Weighted clusters for the spin-1 XXZ model with single-ion anisotropy on a six-coordinated tetragonal net, J = (1, 1), Δ = 2, D = 1

Spins 1 sit on an infinite six-coordinated tetragonal net. Its 3D cell has four sites (A1 to A4), and A2(−1,1,1) is A2 shifted by (−1,1,1) cells. Each cell's twelve bonds form two symmetry classes:
class 1, J₁ = 1: A1–A2, A1–A2(−1,1,1), A1–A3, A1–A3(0,−1,0), A2–A4, A2–A4(0,−1,0), A3–A4, A3–A4(−1,1,1) (making sheets)
class 2, J₂ = 1: A1–A2(0,0,1), A1–A3(0,0,1), A2–A4(−1,0,0), A3–A4(−1,0,0) (making squares)
H = Σ J (SˣᵢSˣⱼ + SʸᵢSʸⱼ + Δ SᶻᵢSᶻⱼ) + D Σ (Sᶻᵢ)² counts each bond once, with Δ = 2, D = 1 and ħ = 1. Bound the ground-state energy per site, e.

Bounds are rounded outwards (lower ones down, upper ones up), and the levels in the term-by-term sum down. Unless stated otherwise, gaps and percentages come from the printed numbers.

Let t₁, t₂ be the means of ⟨SˣSˣ + SʸSʸ⟩ over each class, z₁, z₂ those of ⟨SᶻSᶻ⟩ over each class and q that of ⟨(Sᶻ)²⟩ over the sites. Then e = 2t₁ + t₂ + 4z₁ + 2z₂ + q. One bond splits by its total Sᶻ, with levels −1 ± √3, −2, −1, 1, 2. (Sᶻ)² is 0 or 1. Term by term, e ≥ −3 × 2.7321 = −8.1963.

Any state bounds e from above. These repeat a unit along the given cell vectors, perhaps with commuting or disjoint gates on top, so that interval arithmetic can evaluate them on the infinite lattice.
optimized unit | repeated by | e ≤
four unentangled spins | (1,0,0) (0,1,0) (0,0,1) | −5 + 10⁻⁶
two 8-site clusters | (2,−2,−2) (1,0,1) (0,1,0) | −5.0759
two 8-site clusters joined by four 3-site and two 2-site gates | (1,0,1) (1,0,−1) (1,−2,−1) | −5.1075

For Anderson's cluster bound, spread one cell's total couplings, 8 for t₁, 4 for t₂, 16 for z₁, 8 for z₂ and 4 for q, over the matching terms in a cluster, to make an operator W. Averaged over its symmetry copies, ⟨W⟩ = 4e in the ground state, so e ≥ λ/4 for its lowest eigenvalue λ. The weights can be tuned, and other terms added with weights that cancel over equivalent places, since neither changes that average. These are five of 34 clusters tried with tuned weights, each the best trade-off of bound and simplicity in its size range, except IV, picked as a weaker contrast:
I, a class-1 bond with two of its ten neighbours: A1, A2, A4(−1,0,0), A4(0,−1,0)
II, A1 with four of its six neighbours: A1, A2(0,0,1), A3(0,0,1), A3(0,−1,0), A2(−1,1,1)
III, a class-1 square with two of its 14 neighbours: A1, A2, A4, A3, A1(0,0,−1), A4(−1,0,0)
IV, a square with three of its 14 neighbours: A1, A2, A4(−1,0,0), A3, A4, A3(0,−1,0), A2(−1,1,1)
V, A1 with its six neighbours and two further sites: A1, A2(0,0,1), A3(0,0,1), A4(−1,0,1), A2, A3, A4(−1,0,0), A3(0,−1,0), A2(−1,1,1)

The table has certified lower bounds on e, with the number of free weights in brackets. The gap is from a row's best bound to the best trial state's energy, relative to 5.7742, that state's depth below the infinite-temperature energy 2/3.
cluster | sites | bonds by class | equal weights | tuned weights | added pair terms | added three-site terms | gap | seconds
I | 4 | 2+1 | −5.5517 | −5.4092 (5) | −5.4092 (6) | none free | 5.2% | 0.2
II | 5 | 2+2 | −5.4493 | −5.3218 (2) | none free | none free | 3.7% | 0.3
III | 6 | 4+4 | −5.3756 | −5.3077 (2) | −5.3001 (5) | −5.2999 (10) | 3.3% | 1
IV | 7 | 6+2 | −5.4174 | −5.3498 (8) | −5.3491 (13) | −5.3486 (25) | 4.2% | 2
V | 9 | 6+6 | −5.3191 | −5.1674 (13) | −5.1644 (26) | not run | 0.99% | 22
On V, tuned weights close 72% of the gap from −5.3191 and added pair terms 1.4%. The 6 sites of III beat the 7 of IV by 0.0487.

Number the sites of V from 1 to 9. Each row's terms share its weight evenly.
for | terms | equal weight | mean in a ground state of that W | tuned weight
t₁ | 1–5, 1–6 | 8/3 | −0.208 | 4
t₁ | 1–8, 1–9 | 8/3 | −0.195 | 4
t₁ | 4–8, 4–9 | 8/3 | −0.290 | 0
t₂ | 1–2, 1–3 | 4/3 | −0.111 | 4
t₂ | 2–4, 3–4 | 4/3 | −0.172 | 0
t₂ | 5–7, 6–7 | 4/3 | −0.325 | 0
z₁ | 1–5, 1–6 | 16/3 | −0.930 | 7.7
z₁ | 1–8, 1–9 | 16/3 | −0.935 | 8.2
z₁ | 4–8, 4–9 | 16/3 | −0.936 | 0.1
z₂ | 1–2, 1–3 | 8/3 | −0.948 | 7.9
z₂ | 2–4, 3–4 | 8/3 | −0.941 | 0.1
z₂ | 5–7, 6–7 | 8/3 | −0.938 | 0
q | 1 | 4/9 | 0.957 | −15.7
q | 2, 3 | 8/9 | 0.990 | 6.5
q | 4 | 4/9 | 0.947 | 0
q | 5, 6 | 8/9 | 0.964 | 6.5
q | 7 | 4/9 | 0.949 | 0
q | 8, 9 | 8/9 | 0.971 | 6.7
Equal weights let t₂ be −0.325 on 5–7 but −0.111 on the equivalent 1–2. Tuning gives these two terms the weights 0 and 2.0, and both means become −0.125 in a mixture of the tuned W's lowest states. For total Sᶻ = 3, 4, 5, 6, 7, W's lowest levels are −20.6734, −20.6734, −20.6734, −20.4740, −20.2747, and no other sector goes below the least of them. With these rounded weights, interval Cholesky factorization proves W ≥ −20.6734, so e ≥ −5.1684. The table's −5.1674 comes from a separate certificate, with the weights tuned to seven decimals.

That optimum still tells apart operators that the lattice makes equivalent. Added terms equalize the sets (a) and (b) in turn, each the best of up to four tried, using four of the 13 further free weights.
set | added terms | mean just before its turn | weight
(a) | Sᶻ₁Sᶻ₄ | 0.948 | −8.04
(a) | Sᶻ₂Sᶻ₃ | 0.967 | 2.93
(a) | Sᶻ₅Sᶻ₆ | 0.967 | 5.11
(b) | (Sᶻ₁)²(Sᶻ₄)² | 0.960 | 7.36
(b) | (Sᶻ₂)²(Sᶻ₃)² | 0.959 | −2.71
(b) | (Sᶻ₅)²(Sᶻ₆)² | 0.959 | −4.65
The 18 earlier weights are now 3.7, 3.96, 0.34, 3.91, 0.09, 0, 12.71, 8.55, −5.26, 9.19, −1.19, 0, −8.58, 6.15, −5.84, 10.36, 0, 1.91. With this rounding, W ≥ −20.6596, so e ≥ −5.1649, a gain of 0.0035. With unrounded weights, the two steps bring 55% and 45% of the gain. The table's −5.1644 comes from a separate certificate, with all 26 free weights tuned to seven decimals.

The best lower bound is the table's entry for V with added pair terms, whose certificate isn't printed. So −5.1644 ≤ e ≤ −5.1075, which is 0.1075 to 0.1644 below the unentangled state's −5.
uncertified mean | optimum of cluster V | best trial state | difference × coefficient in e
t₁ | −0.1210 | −0.0768 | 0.0884
t₂ | −0.1212 | −0.0644 | 0.0568
z₁ | −0.9635 | −0.9799 | −0.0656
z₂ | −0.9635 | −0.9796 | −0.0322
q | 0.9800 | 0.9890 | 0.0090
The last column adds up to 0.0564, which differs from cluster V's gap of 0.0569 owing to rounding.

Retuning cluster III, without added terms, at other values of D gives these bounds, beside some of its uncertified means:
D | e ≥ | q
0.25 | −6.0296 | 0.97
0.5 | −5.7883 | 0.96
0.75 | −5.5477 | 0.96
1.25 | −5.0686 | 0.95
1.5 | −4.8305 | 0.95
2 | −4.3578 | 0.94
Used as a trial state at another D, the original ground state has energy e + (q)(D − 1), which can't be below that row's bound. Since e ≤ −5.1075, D = 2 gives q ≥ (−4.3578 + 5.1075)/1 ≥ 0.749.